Quantum Max Cut on a polyhedron of 16 triangles and 1 hexagon, with weights

On 12 qubits, hᵢⱼ = (1 − SWAPᵢⱼ)/2 projects on a singlet. Bound the top eigenvalue λ of Σ w hᵢⱼ over the 27 edges:
w = 3 on 1–11, 2–3, 3–4, 3–7, 3–8, 4–5, 6–7, 7–8, 7–9, 8–10, 8–11, 9–12
w = 2 on 1–4, 2–4, 5–9, 6–9, 10–11, 11–12
w = 1 on 1–2, 2–11, 3–11, 4–6, 4–7, 5–6, 8–9, 9–10, 10–12

Bounds are rounded outwards (lower ones down, upper ones up). Percentages come from the printed bounds, and the share of λ that the matching achieves is rounded down.

Any state's score bounds λ from below. A maximum cut, {1,3,5,7,10,12} | {2,4,6,8,9,11}, misses 2–4, 2–11, 3–7, 4–6, 6–9, 8–9, 8–11, 10–12, and scores 43/2 as a product state. Singlets on the matching 1–11, 2–3, 4–5, 6–7, 8–10, 9–12 leave 1/4 on the other edges, and score 18 + 39/4 = 27.75.

From above, a star of d edges has Σh ≤ (d+1)/2, so the positive parts of 2⟨h⟩ − 1 form a fractional matching. Its dual, yᵢ + yⱼ ≥ w with y = 3 on {7}, 2 on {3,5,9,10,11} and 1 on {1,2,4,8,12} (0 elsewhere), gives λ ≤ (57 + 18)/2 = 37.5.

Squares of Hermitian operators are nonnegative, and expand by h² = h and {hᵢⱼ, hᵢₖ} = (hᵢⱼ + hᵢₖ − hⱼₖ)/2. Images are under the 3 symmetries generated by (1 5 12)(2 6 10)(3 7 8)(4 9 11).
  (4 − h₁,₂ − 2h₁,₄ − 3h₁,₁₁)² = 16 − 4.5h₁,₂ − 8h₁,₄ − 10.5h₁,₁₁ − h₂,₄ − 1.5h₂,₁₁ − 3h₄,₁₁, weight 13, 3 images
  (5 − 3h₂,₃ − (h₃,₄ + h₃,₁₁) − 2(h₃,₇ + h₃,₈))² = 25 − 12h₂,₃ − 5(h₃,₄ + h₃,₁₁) − 9(h₃,₇ + h₃,₈) − 1.5(h₂,₄ + h₂,₁₁) − 3(h₂,₇ + h₂,₈) − (h₄,₇ + h₄,₈ + h₇,₁₁ + h₈,₁₁) − 0.5h₄,₁₁ − 2h₇,₈, weight 4, 3 images
  (6 − 3(h₂,₃ + h₃,₇) − 2(h₃,₄ + h₃,₈) − h₃,₁₁)² = 36 − 15(h₂,₃ + h₃,₇) − 11(h₃,₄ + h₃,₈) − 6h₃,₁₁ − 3(h₂,₄ + h₂,₈ + h₄,₇ + h₇,₈) − 4.5h₂,₇ − 1.5(h₂,₁₁ + h₇,₁₁) − 2h₄,₈ − (h₄,₁₁ + h₈,₁₁), weight 5, 3 images
  (10 − 4h₁,₄ − 2(h₃,₄ + h₄,₆) − 7h₄,₅ − h₄,₇)² = 100 − 40h₁,₄ − 22(h₃,₄ + h₄,₆) − 59.5h₄,₅ − 11.5h₄,₇ − 4(h₁,₃ + h₁,₆) − 14h₁,₅ − 2(h₁,₇ + h₃,₆) − 7(h₃,₅ + h₅,₆) − (h₃,₇ + h₆,₇) − 3.5h₅,₇, weight 2, 3 images
  (3 − 2(h₁,₂ + h₁,₁₁ + h₂,₁₁))² = 9 − 6(h₁,₂ + h₁,₁₁ + h₂,₁₁), weight 3, 3 images
  (3 − 2(h₂,₃ + h₂,₄ + h₃,₄))² = 9 − 6(h₂,₃ + h₂,₄ + h₃,₄), weight 25, 3 images
  (3 − 2(h₃,₇ + h₃,₈ + h₇,₈))² = 9 − 6(h₃,₇ + h₃,₈ + h₇,₈), weight 8
The weighted sum is ≥ 0, with constant 3×13×16 + 3×4×25 + 3×5×36 + 3×2×100 + 3×3×9 + 3×25×9 + 8×9 = 2892. Dropping non-edges, each coefficient of −h should reach 92w:
  1–2, 5–6, 10–12: 13×4.5 + 2×7 + 3×6 = 90.5, short by 1.5 each
  1–4, 5–9, 11–12: 13×8 + 2×40 = 184
  1–11, 4–5, 9–12: 13×10.5 + 2×59.5 + 3×6 = 273.5, short by 2.5 each
  2–3, 6–7, 8–10: 4×12 + 5×15 + 2×1 + 25×6 = 275, short by 1 each
  2–4, 6–9, 10–11: 13×1 + 4×1.5 + 5×3 + 25×6 = 184
  2–11, 4–6, 9–10: 13×1.5 + 4×1.5 + 5×1.5 + 2×22 + 3×6 = 95
  3–4, 7–9, 8–11: 4×5 + 4×1 + 5×11 + 5×1 + 2×22 + 25×6 = 278
  3–7, 3–8, 7–8: 2×4×9 + 4×2 + 5×15 + 5×11 + 5×3 + 2×1 + 8×6 = 275, short by 1 each
  3–11, 4–7, 8–9: 4×5 + 4×1 + 5×6 + 5×3 + 2×11.5 = 92
Since h ≤ 1, λ ≤ (2892 + 18)/92 < 31.6305.

Diagonalization certifies 29.3525 ≤ λ ≤ 29.3526. Measured from the lower end, the stars are 28% off and these squares 7.8%. At level k of a hierarchy, a semidefinite program finds the best sum of squares of degree-k polynomials in Paulis or swaps:
  Pauli level 1 (22 moments): λ ≤ 38.1541, 30% off
  swap level 1 (517 moments, 0.2 s): λ ≤ 29.7928, 1.5% off
  Pauli level 2 (517 moments, 0.7 s): λ ≤ 29.4882, 0.46% off

Uncertified ⟨h⟩ at swap level 1 (in brackets, the top eigenstate), for one edge of each symmetry class: 0.42 (0.34) on 1–2, 0.56 (0.51) on 1–4, 0.81 (0.87) on 1–11, 0.86 (0.92) on 2–3, 0.19 (0.19) on 2–4, 0.21 (0.20) on 2–11, 0.41 (0.33) on 3–4, 0.42 (0.39) on 3–7, 0.29 (0.31) on 3–11.

Total spin 6 scores 0. For each lower total spin S, the top eigenvalue, and its bound from swap level 1 with ⟨hS²⟩ = S(S+1)⟨h⟩ imposed:
  S = 5, irrep [11,1], dimension 12 − 1 = 11: x/2 ≈ 8.906, where x⁴ − 41x³ + 571x² − 3131x + 5649 = 0; bound 9.178
  S = 4, irrep [10,2], dimension 66 − 12 = 54: 16.292; bound 17.030
  S = 3, irrep [9,3], dimension 220 − 66 = 154: 22.641; bound 23.314
  S = 2, irrep [8,4], dimension 495 − 220 = 275: 26.157; bound 27.362
  S = 1, irrep [7,5], dimension 792 − 495 = 297: 28.023; bound 29.372
  S = 0, irrep [6,6], dimension 924 − 792 = 132: 29.353; bound 29.770
Only S = 0 and 1 have bounds reaching λ.

By the printed squares alone, the matching achieves 27.75/31.6305 ≥ 87.7% of λ.